Ground-state energy of a 13:1 mixture of point ions with Z = 1 and 5 in 3 dimensions

Classical point ions of the species P and Q, with charges Z = 1 and 5, fill space in the proportions 13:1. The pair energy is Z_i Z_j/r. A rigid background of charge density −1 neutralizes them, so a formula unit takes the volume 18. Bound E₀, the infimum of the energy per formula unit P₁₃Q over all periodic arrangements, with any cell.

Bounds are rounded outwards (lower ones down, upper ones up). Gaps and other differences come from the printed bounds.

Spread each charge over a ball of radius a. That can only lower the repulsions, and the smeared system's field energy is nonnegative. Undoing the self-energy and the change in the background's attraction leaves −3Z²/(5a) − 2πZa²/5 per particle (Onsager, Lieb and Narnhofer). With one radius for all, the best volume is ΣZ²/ΣZ = 38/18, so a = 0.7958 and E₀ ≥ −42.98 (bounds use the unrounded a). It's better to let each cover just the background that it neutralizes, which gives −0.9Z²/a:
species | a | bound per particle | number
P | 0.62035 | −1.450793 | 13
Q | 1.0608 | −21.210719 | 1
The sum is E₀ ≥ −40.0711.

Neutral crystals can coexist as thick slabs, and their energies add. The table gives Ewald energies per particle. It has the pure crystals and the best compounds tried (overall or for this composition), whose free parameters are tuned within a range.
formula | structure type | if unmixed | change | value, at most
P | bcc | – | – | −1.444230
Q | bcc | – | – | −21.114781
PQ | rock salt | −11.279506 | 0.0034 | −11.276112
P₂Q | AlB₂ (c/a = 1.03) | −8.001080 | −0.024 | −8.025538
P₅Q | CaCu₅ (c/a = 0.75) | −4.722655 | 0.0015 | −4.721158
P₁₃Q | NaZn₁₃ | −2.849269 | −0.0060 | −2.855262
The lowest combination with the right composition is P₁₃Q, with E ≤ −39.9736. Here P₁₃Q is Fm-3c with a = 5.241, Q at (1/4, 1/4, 1/4), P at (0, 0, 0) and (0, 0.179, 0.114). This state is 0.0975 above the better smearing bound. Overlaps account (from unrounded values) for 8.1% (P–P) and 13.7% (P–Q), and field energy for the rest.

More generally, replace each pair energy by a smooth h_ij(r) that is no larger. If the matrix of Fourier transforms ĥ_ij(k) is positive semidefinite, the sum of h over all pairs and self-pairs is a sum of squares over k, so keeping k = 0 alone gives E₀ ≥ [Σ n_i n_j ∫(h_ij − v_ij)/18 − Σ n_i h_ii(0)]/2, where n = 13, 1 and v_ij is the true pair energy. A semidefinite program takes h_ij as a Gaussian-smoothed pair energy plus a polynomial in r² times a Gaussian, and interval arithmetic verifies it. Its dual is the relaxed optimum, a set of neighbour shells (uncertified, and counted only above 0.02 neighbours) that no crystal need have. The uniform balls aren't among these functions, which is why a low degree can do worse. The table has the nearest shell of each kind of pair. Gaps are relative to the size of the upper bound.
method | P around P | Q around P | Q around Q | lower bound | gap | seconds (per Gaussian width)
one radius | – | – | – | −42.98 | 7.5% | –
own radii | – | – | – | −40.0711 | 0.24% | –
degree 3 | 12.6 at 1.16 | 1124 at 2.45 | – | −40.369 | 0.99% | 0.7
degree 7 | 10 at 1.14 | 2.27 at 1.59 | – | −40.0419 | 0.17% | 0.8
degree 15 | 10.1 at 1.14 | 2.05 at 1.57 | 8.71 at 2.83 | −40.0179 | 0.11% | 1.8
degree 25 | 10.1 at 1.14 | 2.05 at 1.57 | 9.69 at 2.82 | −40.0172 | 0.11% | 3.6
So −40.0172 ≤ E₀ ≤ −39.9736. For comparison, P₁₃Q has 1.85 P around P at 1.11, 1.85 Q around P at 1.54 and 6 Q around Q at 2.62.

Do the species mix? For one species with Z = 1 at density 1, the same method proves an energy ε of at least −1.448107 per particle. By scaling, a fully separated state, whatever its crystals, has E ≥ Σ n Z^(5/3) ε ≥ −39.9969, and the pure crystals above give E ≤ −39.8897. No trial state here is below −39.9969, so the bounds only show that mixing saves at most 0.1275 per formula unit.